Freezing one spin at a time: a lower bound for a C₁₄H₁₄ dianion with one hexagon in the Hubbard model

The neutral parent is C₁₄H₁₄, with the SMILES C=CC=CC(C=C)=C1C=CC(=C)C=C1. Its 14 carbons, numbered in that order, have one π orbital each, and the 14 bonds are 1–2–…–7, 8–9–10–11–12, 13–14, 5–8, 8–14 and 11–13. The Hamiltonian is H = −t Σ hᵢⱼ + U Σ nᵢ↑nᵢ↓, where hᵢⱼ = Σσ (c†ᵢσ cⱼσ + h.c.) hops along a bond. Here t = 1 and U = 4, so energies are in units of t.

We bound E₀, the lowest energy of this finite lattice model with 16 π electrons, from below using only 14×14 matrices.

Bounds are rounded outwards (lower ones down, upper ones up), unless marked “about”. Gaps and percentages come from the printed numbers.

The Hückel levels are ±2.2747, ±1.8884, ±1.5242, ±1.1565, ±1, ±0.7540 and ±0.1752, so 16 free electrons close a shell below a gap of 0.5788. Minimizing the one-body part and the interaction separately gives about −9.20. From above, the best determinant found, which breaks spin symmetry with |n↑ − n↓| up to 0.87, gives −0.133 and a matrix-product state of bond dimension 200 gives E₀ ≤ −2.240, a correlation energy of 2.107.

Every multiplet has a state with eight electrons of each spin. Write H = H↑ + H↓, where H↑ has the up spins' one-body terms and half of the interaction. The down electrons don't move in H↑ (a Falicov–Kimball model), so its minimum is found by freezing them on eight atoms, raising those by 2, and filling the lowest eight levels. H↓ has the same minimum. There are 3,003 patterns, in 1,839 symmetry classes, and all were bounded in interval arithmetic in 0.2 s. These are the lowest eight and the highest two. A bond is cut if just one of its ends holds a frozen electron.

frozen on | equivalent patterns | bonds cut | moving electrons there | energy ≥
{2, 4, 5, 6, 8, 9, 11, 14} | 1 | 9 | 2.80 | −1.8242
{2, 4, 6, 8, 9, 10, 11, 14} | 2 | 10 | 2.84 | −1.7932
{2, 3, 4, 6, 8, 9, 11, 14} | 1 | 10 | 2.82 | −1.7819
{2, 4, 5, 6, 8, 10, 11, 13} | 1 | 9 | 2.78 | −1.7647
{2, 4, 6, 8, 9, 10, 11, 13} | 2 | 10 | 2.83 | −1.7633
{2, 4, 5, 6, 9, 10, 11, 14} | 2 | 10 | 2.83 | −1.7572
{2, 3, 4, 5, 6, 9, 11, 14} | 1 | 10 | 2.83 | −1.7318
{2, 3, 4, 6, 8, 10, 11, 13} | 1 | 10 | 2.81 | −1.7291
{1, 2, 3, 4, 9, 10, 11, 12} | 2 | 3 | 2.87 | −0.5856
{1, 2, 6, 7, 9, 10, 11, 12} | 2 | 4 | 3.09 | −0.4845

With {2, 4, 5, 6, 8, 9, 11, 14} frozen, the filled levels are −1.227, −0.941, −0.520, −0.414, −0.226, −0.180, 0.373 and 1.310, and the next is 2.275. Before rounding, the filled levels add up to the table's first energy, so E₀ ≥ 2×(−1.8242) = −3.6484. That closes 80% of the distance from −9.20 to the upper bound and leaves 67% of the correlation energy.

Nothing yet makes the frozen and the moving electrons share one density, as the two spins do at Sᶻ = 0 in any multiplet. Adding Σ wᵢ(nᵢ↑ − nᵢ↓) to H↑ and subtracting it from H↓ leaves H unchanged, and keeps the halves mirror images. A moving electron now pays wᵢ and a frozen one −wᵢ. The table gives mean densities per spin and atom for the pattern above, each rounded on its own, and tuned values of w, with w₁ = 0.

equivalent atoms | frozen | moving | trial state | w
1 | 0 | 0.89 | 0.55 | 0
2 | 1 | 0.21 | 0.55 | −0.11
3 | 0 | 0.84 | 0.60 | −0.07
4 | 1 | 0.32 | 0.58 | −0.08
5 | 1 | 0.54 | 0.61 | −0.11
6 | 1 | 0.29 | 0.55 | −0.11
7 | 0 | 0.90 | 0.55 | 0
8 | 1 | 0.52 | 0.59 | −0.13
9, 14 | 1 | 0.32 | 0.55 | −0.11
10, 13 | 0 | 0.83 | 0.57 | −0.1
11 | 1 | 0.27 | 0.58 | −0.17
12 | 0 | 0.92 | 0.60 | 0.06

lowest patterns now | bonds cut | filled levels' sum ≥ | Σw over the pattern | energy ≥
{1, 2, 4, 6, 7, 8, 10, 12} | 10 | −1.8921 | −0.47 | −1.4221
{3, 5, 6, 7, 8, 9, 12, 13} | 8 | −1.9887 | −0.57 | −1.4187
{1, 2, 3, 4, 5, 9, 12, 13} | 7 | −1.9335 | −0.52 | −1.4135
{1, 2, 4, 7, 8, 9, 11, 14} | 10 | −2.1227 | −0.71 | −1.4127
{2, 3, 4, 6, 7, 8, 10, 12} | 9 | −1.9526 | −0.54 | −1.4126
{2, 4, 6, 7, 8, 9, 11, 14} | 11 | −2.2325 | −0.82 | −1.4125

So E₀ ≥ 2×(−1.4221) = −2.8442, and the gap shrinks by 57%, to 29% of the correlation energy. For other U and electron numbers N the same steps give:

U | N | a lowest pattern at w = 0 | bonds cut | E₀ ≥ | with tuned w | E₀ ≤ (determinant)
−4 | 16 | {1, 3, 5, 7, 8, 10, 12, 13} | 13 | −41.057 | −40.681 | −38.218
0.5 | 16 | {2, 4, 6, 8, 9, 10, 11, 14} | 10 | −15.163 | −14.965 | −14.876
2 | 16 | {2, 4, 6, 8, 9, 10, 11, 14} | 10 | −9.723 | −9.112 | −7.961
8 | 16 | {2, 4, 5, 6, 8, 9, 11, 14} | 9 | 6.483 | 7.207 | 10.492
16 | 16 | {2, 3, 4, 5, 8, 9, 11, 14} | 7 | 23.817 | 24.412 | 27.512
4 | 14 | {2, 4, 6, 8, 10, 12, 13} | 14 | −9.311 | −9.311 | −6.505
4 | 18 | {2, 3, 5, 8, 9, 10, 11, 13, 14} | 5 | 3.045 | 3.966 | 6.673